Testing the largest local energy for a quartic-plus-sextic potential in three dimensions

(a) A particle in three dimensions has H = −∇² + V with V = 4r⁶ + r⁴ (ħ²/2m = 1). E₀ is its lowest energy. The ground state has no node, so work among radial states. Here ∇²ψ = ψ″ + 2ψ′/r, with weight r². Let φ > 0 have −φ′/φ = W, where W = −3r³ − r/2. Prove or refute the claim E₀ ≤ sup Hφ/φ.
(b) A particle in three dimensions has H = −∇² + V with V = 4r⁶ + r⁴ (ħ²/2m = 1). E₀ is its lowest energy with angular momentum ℓ = 1. Writing ψ = rYf(r), with Y a spherical harmonic, makes f a radial function in 5 dimensions, with ∇²f = f″ + 4f′/r and weight r⁴. Let φ > 0 stand for f and have −φ′/φ = W, where W = −3r³ − r/2. Prove or refute the claim E₀ ≤ sup Hφ/φ.
(c) A particle in three dimensions has H = −∇² + V with V = 4r⁶ + r⁴ (ħ²/2m = 1). E₀ is its lowest energy with angular momentum ℓ = 3. Writing ψ = r³Yf(r), with Y a spherical harmonic, makes f a radial function in 9 dimensions, with ∇²f = f″ + 8f′/r and weight r⁸. Let φ > 0 stand for f and have −φ′/φ = W, where W = −3r³ − r/2. Prove or refute the claim E₀ ≤ sup Hφ/φ.

Bounds are rounded outwards (lower ones down, upper ones up). Gaps and percentages come from the rounded numbers as printed.

(a) The local energy is U = Hφ/φ = V + div W − W², where div W = W′ + 2W/r. Here
  div W = −15r² − 3/2 and W² = 9r⁶ + 3r⁴ + r²/4
  U = −5r⁶ − 2r⁴ − 61r²/4 − 3/2
  −3/2 − U = 5r⁶ + 2r⁴ + 61r²/4 ≥ 0
so sup U ≤ −3/2 = −1.5. That would bound E₀ if φ were a trial state, but it is not normalizable.

The other half of Barta's inequality, E₀ ≥ inf U, holds for any other W too, and needs no decay. With W = ar, U = 4r⁶ + r⁴ − a²r² + 3a, and inf U is largest near a = 2.42. For W = 2r,
  div W = 6 and W² = 4r²
  U = 4r⁶ + r⁴ − 4r² + 6
  U − 19/4 = 4r⁶ + r⁴ − 4r² + 5/4 = (r² − 1/2)²(4r² + 5) ≥ 0
so E₀ ≥ 19/4 = 4.75. That exceeds −3/2, so the claim is false.

Upper bound. The state ψ = e^(−ar²/2) has ⟨rⁿ⁺²⟩/⟨rⁿ⟩ = (n + 3)/(2a), and kinetic energy 3a/2. So ⟨H⟩ = 3a/2 + 105/(2a³) + 15/(4a²), which has a minimum near a = 3.32, and a = 3 gives E₀ ≤ 9/2 + 35/18 + 5/12 = 247/36 < 6.87.

So 4.75 ≤ E₀ ≤ 6.87, a gap of 33% of the zero-point energy. Numerically (uncertified) E₀ ≈ 6.509. On the same scale the lower bound misses it by 27%, and the upper by 5.5%.

(b) The local energy is U = Hφ/φ = V + div W − W², where div W = W′ + 4W/r. Here
  div W = −21r² − 5/2 and W² = 9r⁶ + 3r⁴ + r²/4
  U = −5r⁶ − 2r⁴ − 85r²/4 − 5/2
  −5/2 − U = 5r⁶ + 2r⁴ + 85r²/4 ≥ 0
so sup U ≤ −5/2 = −2.5. That would bound E₀ if φ were a trial state, but it is not normalizable.

With W = ar, U = 4r⁶ + r⁴ − a²r² + 5a, and inf U is largest near a = 3.08. For W = 3r,
  div W = 15 and W² = 9r²
  U = 4r⁶ + r⁴ − 9r² + 15
  U − 83/8 = 4r⁶ + r⁴ − 9r² + 37/8 = 4r²(r² − 3/4)² + 7(r² − 45/56)² + 47/448 ≥ 0
so E₀ ≥ 83/8 > 10.37. That exceeds −5/2, so the claim is false.

Upper bound. The state f = e^(−ar²/2) has ⟨rⁿ⁺²⟩/⟨rⁿ⟩ = (n + 5)/(2a), and kinetic energy 5a/2. So ⟨H⟩ = 5a/2 + 315/(2a³) + 35/(4a²), which has a minimum near a = 3.83, and a = 4 gives E₀ ≤ 10 + 315/128 + 35/64 = 1665/128 < 13.01.

So 10.37 ≤ E₀ ≤ 13.01, a gap of 21% of the height above the bottom of the well. Numerically (uncertified) E₀ ≈ 12.615. On the same scale the lower bound misses it by 18%, and the upper by 3.1%.

(c) The local energy is U = Hφ/φ = V + div W − W², where div W = W′ + 8W/r. Here
  div W = −33r² − 9/2 and W² = 9r⁶ + 3r⁴ + r²/4
  U = −5r⁶ − 2r⁴ − 133r²/4 − 9/2
  −9/2 − U = 5r⁶ + 2r⁴ + 133r²/4 ≥ 0
so sup U ≤ −9/2 = −4.5. That would bound E₀ if φ were a trial state, but it is not normalizable.

With W = ar, U = 4r⁶ + r⁴ − a²r² + 9a, and inf U is largest near a = 4.09. For W = 4r,
  div W = 36 and W² = 16r²
  U = 4r⁶ + r⁴ − 16r² + 36
  U − 199/8 = 4r⁶ + r⁴ − 16r² + 89/8 = (r² − 1)²(4r² + 1) + 8(r² − 9/8)² ≥ 0
so E₀ ≥ 199/8 > 24.8. That exceeds −9/2, so the claim is false.

Upper bound. The state f = e^(−ar²/2) has ⟨rⁿ⁺²⟩/⟨rⁿ⟩ = (n + 9)/(2a), and kinetic energy 9a/2. So ⟨H⟩ = 9a/2 + 1287/(2a³) + 99/(4a²), which has a minimum near a = 4.68, and a = 5 gives E₀ ≤ 45/2 + 1287/250 + 99/100 = 14319/500 < 28.7.

So 24.8 ≤ E₀ ≤ 28.7, a gap of 14% of the height above the bottom of the well. Numerically (uncertified) E₀ ≈ 27.93. On the same scale the lower bound misses it by 11%, and the upper by 2.8%.